He⁺ in a hard sphere with a magnetic field

In atomic units and without spin, H = ½(p + A)² − 2/r, with A = 2(−y, x, 0), in the continuum ball r < 2, with ψ = 0 at its wall. Enclose E, the lowest level with L_z = −2 and odd parity in z. Levels are counted within that sector.

Bounds are rounded outwards (lower ones and floors down, upper ones up). Gaps come from the printed numbers.

Split off U = 2(x² + y²), which is at least 0 in the ball. The rest, including 2L_z, separates, and local energies bound its first levels:
level | orbital | at least
1 | 4f | 0.572
2 | 6h | 5.547
3 | 5f | 7.689

Try f = r³(2 − r)Y(3, −2), where Y(ℓ, m) are normalized spherical harmonics with Condon–Shortley signs.
  (x² + y²)Y(3, −2) = r²[(2/3)Y(3, −2) − (2√11/33)Y(5, −2)], and ⟨r²⟩ = 30/13.
With ⟨½p²⟩ = 55/8 and ⟨1/r⟩ = 11/16, E ≤ 6.875 − 1.375 − 4 + 40/13 ≤ 4.577, and the variance is 32.69. Temple's bound E ≥ ⟨H⟩ − variance/(ρ − ⟨H⟩) needs a floor ρ under level 2 but above ⟨H⟩, and 5.547 is one.

To raise it, replace U by sU, so that every level rises with s. A floor ρ for one level then stays valid at larger s. There, each negative root of (H − ρ)v = μ(H − ρ)²v in a basis gives a floor ρ + 1/μ for one of the levels below (Lehmann). With 56 polynomials, and each s chosen beforehand from their Ritz values:
s | floor used | new floors, from level 1 | seconds, given the matrices
0.9 | 7.689 for level 3 | 2.653, 7.611 | 0.003
With ρ = 7.611 as the floor for level 2, the single function f gives E ≥ 4.5769 − 32.69/3.034 ≥ −7. Four orthogonal functions, each normalized, do better:
function | row of H | row of H² | coefficient
r³(2 − r)Y(3, −2) | 4.577, 4.038, −0.968, 0 | 53.637, 139.849, −17.395, −11.713 | 50
r³(2 − r)(r − 3/2)Y(3, −2) | 4.038, 13.833, −0.504, −0.763 | 139.849, 482.325, −23.325, −41.725 | −13
r⁵(2 − r)Y(5, −2) | −0.968, −0.504, 10.895, 7.019 | −17.395, −23.325, 239.611, 518.330 | 8
r⁵(2 − r)(r − 13/8)Y(5, −2) | 0, −0.763, 7.019, 26.016 | −11.713, −41.725, 518.330, 1695.956 | −2
That mixture has ⟨H⟩ ≈ 8398.369/2737 ≈ 3.068, ⟨H²⟩ ≈ 30442.593/2737 ≈ 11.123 and variance 1.71, so 2.69 ≤ E ≤ 3.07.

Lehmann's lower bound is Temple's for the best mixture. Here it and Ritz's upper bound use polynomials in r, x, y and z that vanish at the wall, and Δ ≈ 4.95 is the distance to level 2.
degree | functions | Lehmann from 5.547 | Lehmann from 7.611 | Ritz | gap/Δ | seconds, given the matrices
4 | 1 | −30 | −7 | 5 | 2.4 | 0.005
5 | 2 | 2.21 | 2.65 | 3.07 | 0.085 | 0.005
6 | 4 | 2.75 | 2.848 | 2.916 | 0.014 | 0.004
7 | 6 | 2.823 | 2.852 | 2.871 | 0.0038 | 0.006
8 | 9 | 2.8592 | 2.8631 | 2.8652 | 4.2e-4 | 0.005
10 | 16 | 2.864313 | 2.864352 | 2.864396 | 8.9e-6 | 0.004
12 | 25 | 2.86438983 | 2.86439009 | 2.86439042 | 6.7e-8 | 0.004

The best function has ⟨x² + y²⟩ ≈ 1.04 (f has 1.54), and its largest weights are 0.9783 on Y(3, −2), 0.0215 on Y(5, −2), 1.7e-4 on Y(7, −2) and 6.8e-7 on Y(9, −2) (uncertified).

Scaling the applied field:
factor | steps in s | level 2's floor before | after | lower | upper
0.1 | 0 | 9.147 | 9.147 | 4.19739 | 4.19740
0.3 | 0 | 8.347 | 8.347 | 3.59679 | 3.59680
0.7 | 1 | 6.747 | 7.915 | 2.94919 | 2.94920
1 | 1 | 5.547 | 7.611 | 2.86439 | 2.86440
1.3 | 1 | 4.347 | 7.927 | 3.02231 | 3.02232